Which solvable potential comes closest to a rounded cone?

In the continuum in three dimensions, H = −∇² + V(r) (ħ = 1, mass ½), with V(r) = 5√(1 + r²). With n radial nodes, bound the levels (n = 0, ℓ = 3), (n = 2, ℓ = 1), (n = 0, ℓ = 6) and (n = 2, ℓ = 3) by pointwise comparison with solvable potentials. Errors, in brackets, are relative to the kinetic energy.

Bounds are rounded outwards (lower ones down, upper ones up). Errors and the gap come from the printed numbers.

Let U be V plus the centrifugal term. If U − W ≥ c everywhere, min–max puts each level above c plus W's level, and U − W ≤ c puts it below. Each c is proved in interval arithmetic, for rounded parameters. Only some of the forms tried are listed. On each side the last is the best, leaving aside any that barely improves on a simpler one. Errors are measured from the middle of the node count's interval.

For n = 0, ℓ = 3, U = 5√(1 + r²) + 12/r², and a validated node count gives 16.0062 < E < 16.0063, with a kinetic energy near 4.58.
- The Coulomb form, W = s(s − 1)/r² − b/r, has the level −b²/(2n + 2s)². With s = 4 and b = 16.5: W = 12/r² − 16.5/r and U − W ≥ 19.417, tightest at r ≈ 1.9. Adding −(16.5/8)² ≈ −4.254 gives E ≥ 15.16 (18%).
- The Pöschl–Teller form, W = α²s(s − 1)/sinh²(αr) − α²b(b + 1) sech²(αr), has the level −α²(b − s − 2n)² if b > s + 2n. With α = 0.24, s = 3.86 and b = 20.2: W = 0.63588096/sinh²(0.24r) − 24.666624 sech²(0.24r) and U − W ≥ 31.3654, tightest at r ≈ 2.6. Adding −(0.24·16.34)² ≈ −15.3789 gives E ≥ 15.986 (0.44%).
- From below, the search found no gain from moving s away from 4 in the Coulomb form.
- The oscillator form, W = s(s − 1)/r² + b²r², has the level b(4n + 2s + 1). With s = 4 and b = 1.04: W = 12/r² + 1.0816r² and U − W ≤ 6.861, tightest at r ≈ 2.1. Adding 1.04·9 ≈ 9.360 gives E ≤ 16.23 (4.9%).
- The trigonometric Rosen–Morse form, W = s(s − 1)α²/sin²(αr) − bα cot(αr), has the level −b²/(2n + 2s)² + α²(n + s)² inside a wall at π/α. With α = 0.51, s = 5.18 and b = 17.6: W = 5.63178924/sin²(0.51r) − 8.976 cot(0.51r) and U − W ≤ 11.9638, tightest at r ≈ 2.5. Adding 2.6418² − (17.6/10.36)² ≈ 4.0930 gives E ≤ 16.057 (1.1%).
- From above, the search found no gain from moving s away from 4 in the oscillator form.
The gap is 1.6%. This is how far the two best curves lie from U:
r | 1.1 | 1.5 | 2 | 2.6 | 3.2
probability inside r | 2% | 14% | 49% | 86% | 98%
Pöschl–Teller, below | 0.095 | 0.009 | 0.012 | 0.00007 | 0.061
trigonometric Rosen–Morse, above | 0.224 | 0.009 | 0.027 | 0.001 | 0.232

For n = 2, ℓ = 1, U = 5√(1 + r²) + 2/r², and a validated node count gives 19.378 < E < 19.379, with a kinetic energy near 5.74.
- Pöschl–Teller, with α = 0.25, s = 1.95 and b = 19.6: W = 0.11578125/sinh²(0.25r) − 25.235 sech²(0.25r) and U − W ≥ 30.915, tightest at r ≈ 0.74 and 3.1. Adding −(0.25·13.65)² ≈ −11.6452 gives E ≥ 19.26 (2.1%).
- Oscillator, with s = 2 and b = 0.943: W = 2/r² + 0.889249r² and U − W ≤ 7.918, tightest at r ≈ 2.6. Adding 0.943·13 ≈ 12.259 gives E ≤ 20.18 (14%).
- Trigonometric Rosen–Morse, with α = 0.56, s = 3.1 and b = 12.5: W = 2.041536/sin²(0.56r) − 7 cot(0.56r) and U − W ≤ 13.24, tightest at r ≈ 0.79 and 3.2. Adding 2.856² − (12.5/10.2)² ≈ 6.655 gives E ≤ 19.90 (9.1%).

For n = 0, ℓ = 6, U = 5√(1 + r²) + 42/r², and a validated node count gives 21.8147 < E < 21.8148, with a kinetic energy near 6.70.
- Coulomb, with s = 7 and b = 35.9: W = 42/r² − 35.9/r and U − W ≥ 27.685, tightest at r ≈ 2.8. Adding −(35.9/14)² ≈ −6.576 gives E ≥ 21.10 (11%).
- Pöschl–Teller, with α = 0.17, s = 6.65 and b = 34.5: W = 1.08584525/sinh²(0.17r) − 35.395275 sech²(0.17r) and U − W ≥ 44.219, tightest at r ≈ 2.4. Adding −(0.17·27.85)² ≈ −22.4155 gives E ≥ 21.803 (0.18%).
- Oscillator, with s = 7 and b = 0.911: W = 42/r² + 0.829921r² and U − W ≤ 8.361, tightest at r ≈ 2.8. Adding 0.911·15 ≈ 13.665 gives E ≤ 22.03 (3.2%).
- Trigonometric Rosen–Morse, with α = 0.35, s = 9.03 and b = 39: W = 8.88258525/sin²(0.35r) − 13.65 cot(0.35r) and U − W ≤ 16.5118, tightest at r ≈ 2.3 and 3.4. Adding 3.1605² − (39/18.06)² ≈ 5.3255 gives E ≤ 21.838 (0.35%).

For n = 2, ℓ = 3, U = 5√(1 + r²) + 12/r², and a validated node count gives 22.9319 < E < 22.9320, with a kinetic energy near 7.03.
- Coulomb, with s = 4 and b = 29: W = 12/r² − 29/r and U − W ≥ 25.062, tightest at r ≈ 2.5. Adding −(29/12)² ≈ −5.840 gives E ≥ 19.22 (53%).
- Pöschl–Teller, with α = 0.2, s = 3.86 and b = 27.6: W = 0.441584/sinh²(0.2r) − 31.5744 sech²(0.2r) and U − W ≥ 38.4423, tightest at r ≈ 1.2 and 3.7. Adding −(0.2·19.74)² ≈ −15.5867 gives E ≥ 22.855 (1.1%).
- Oscillator, with s = 4 and b = 0.87: W = 12/r² + 0.7569r² and U − W ≤ 9.015, tightest at r ≈ 3.1. Adding 0.87·17 ≈ 14.790 gives E ≤ 23.81 (12%).
- Trigonometric Rosen–Morse, with α = 0.42, s = 5.57 and b = 24.7: W = 4.49024436/sin²(0.42r) − 10.374 cot(0.42r) and U − W ≤ 15.725, tightest at r ≈ 1.3 and 3.8. Adding 3.1794² − (24.7/15.14)² ≈ 7.447 gives E ≤ 23.18 (3.5%).

By these comparisons, the step from (n = 0, ℓ = 3) up to (n = 2, ℓ = 1) is between 3.20 and 3.92, which proves their order.